Is there a gap in a chain of 3 species with biased exchange?

Each site of an infinite chain has the states |0⟩, |1⟩, |2⟩, and H = Σhᵢ, where hᵢ acts on 2 consecutive sites as P₁ + P₂, with orthogonal projectors on
P₁: 2|02⟩ − 3|20⟩
P₂: |12⟩ − 2|21⟩
Bound Δ, the infimum of the positive spectrum over all finite defects and domain walls between zero-energy states.

All bounds are rounded outwards (lower ones down, upper ones up). The percentage after “at least” comes from the printed bounds, and is rounded down.

The moves conserve the counts N(1) and N(2). Up to period 3, the repeating patterns on which no term acts are 0, 1, 2, 01, 001 and 011.

Upper bounds. H maps a finite defect in such patterns only to other shapes and positions of it, and any positive level among these is at least Δ (z is the Bloch phase per step, tried at ±1). A search of hundreds of defects for low levels gave these examples:
- …111 2 111… only hops, in steps of 1. On it 5H = 5 − 2z − 2z⁻¹. At z = 1 this is 1/5.
- …0101 2 0101… and …1010 2 1010… form a closed class, which travels in steps of 2. On it 65H = [[58,−26−30z⁻¹], [−26−30z,72]]. At z = 1 the lowest level is (65 − 7√65)/65 ≤ 0.1318.
- …000 2 000… only hops, in steps of 1. On it 13H = 13 − 6z − 6z⁻¹. At z = 1 this is 1/13.

On 3 sites, h₁+h₂ splits the strings on which it acts into connected classes:
002 020 200 (and 1 more with this spectrum): [[4,−6,0], [−6,13,−6], [0,−6,9]]/13, eigenvalues 0, 7/13, 19/13
012 021 201: [[13,−26,0], [−26,72,−30], [0,−30,45]]/65, characteristic polynomial x(65x² − 130x + 49), eigenvalues 0, (65 − 4√65)/65, (65 + 4√65)/65
102 120 210: [[20,−30,0], [−30,58,−26], [0,−26,52]]/65, characteristic polynomial x(65x² − 130x + 56), eigenvalues 0, (65 − 3√65)/65, (65 + 3√65)/65
112 121 211 (and 1 more with this spectrum): [[1,−2,0], [−2,5,−2], [0,−2,4]]/5, eigenvalues 0, 3/5, 7/5

On 4 sites, h₁+h₂+h₃ has these lowest classes:
0002 0020 0200 2000 (and 1 more with this spectrum): [[4,−6,0,0], [−6,13,−6,0], [0,−6,13,−6], [0,0,−6,9]]/13, characteristic polynomial x(x − 1)(169x² − 338x + 97), eigenvalues 0, (13 − 6√2)/13, 1, (13 + 6√2)/13
0012 0021 0201 2001: [[13,−26,0,0], [−26,72,−30,0], [0,−30,65,−30], [0,0,−30,45]]/65, characteristic polynomial x(x − 1)(845x² − 1690x + 457), eigenvalues 0, (65 − 2√485)/65, 1, (65 + 2√485)/65
0022 0202 0220 2002 2020 2200: [[4,−6,0,0,0,0], [−6,17,−6,−6,0,0], [0,−6,13,0,−6,0], [0,−6,0,13,−6,0], [0,0,−6,−6,22,−6], [0,0,0,0,−6,9]]/13, characteristic polynomial x(x − 1)(169x² − 338x + 97)(169x² − 507x + 266), eigenvalues 0, (13 − 6√2)/13, (39 − √457)/26, 1, (13 + 6√2)/13, …

Lower bounds. Let εₘ be the least nonzero level of m consecutive terms with open ends. Terms more than 1 apart commute, so their products are ≥ 0, and ‖h‖ ≤ 1. Squaring the block and adding its translates, as Knabe did, then gives Δ ≥ (mεₘ − 1)/(m − 1). Gosset and Mozgunov's weights j(m + 1 − j) on the terms give (ε₇ − 1/12) at m = 7. A semidefinite program also finds a γ for which H² − γH splits into positive m-term pieces and positive distant products, so Δ ≥ γ.
m | largest matrix | εₘ ≥ | in the class of | Knabe | Gosset–Mozgunov | unknowns in the program | γ | seconds
2 | 3 | 0.5038 | 012 | 0.0076 | 0.0076 | 2 | 0.0769230 | 0.02
3 | 6 | 0.3223 | 0012 | none | 0.0309 | – | not run | <0.01
4 | 10 | 0.2370 | 00012 | none | 0.0440 | – | not run | 0.02
5 | 20 | 0.1898 | 000012 | none | 0.0513 | – | not run | 0.06
6 | 35 | 0.1610 | 0000012 | none | 0.0558 | – | not run | 0.2
7 | 70 | 0.1419 | 00000012 | none | 0.0585 | – | not run | 0.4

A short certificate, checked exactly, is M = {h₁,h₂} + ΣᵢΣ_P aᵢ(P) Pᵢ ≥ 0, where h = ΣP:
projector | a₁, a₂ | 1 − Σa
P₁ | 6/13, 6/13 | 1/13
P₂ | 1/3, 23/39 | 1/13
The anticommutators have total weight 1 at distance 1, as in H², and farther terms commute and have products ≥ 0. So the translates of M add up to at most H² − (1/13)H, and Δ ≥ 1/13. On each class of connected states on which a term acts, M is
002 020 200 (and 1 more with this spectrum): [[24,−60,36], [−60,150,−90], [36,−90,54]]/169, eigenvalues 0 (×2), 228/169
012 021 201: [[299,−910,468], [−910,2804,−1476], [468,−1476,810]]/2535, eigenvalues 0, 0.0128, 1.53
102 120 210: [[360,−774,468], [−774,1681,−1040], [468,−1040,676]]/2535, characteristic polynomial x(12675x² − 13585x + 168), eigenvalues 0, 0.0125, 1.06
112 121 211 (and 1 more with this spectrum): [[115,−308,156], [−308,837,−442], [156,−442,260]]/975, characteristic polynomial x(24375x² − 30300x + 749), eigenvalues 0, 0.0252, 1.22

The certificate meets the last defect's level, so Δ = 1/13 exactly. The level ε₇ exceeds Δ by at least 84%.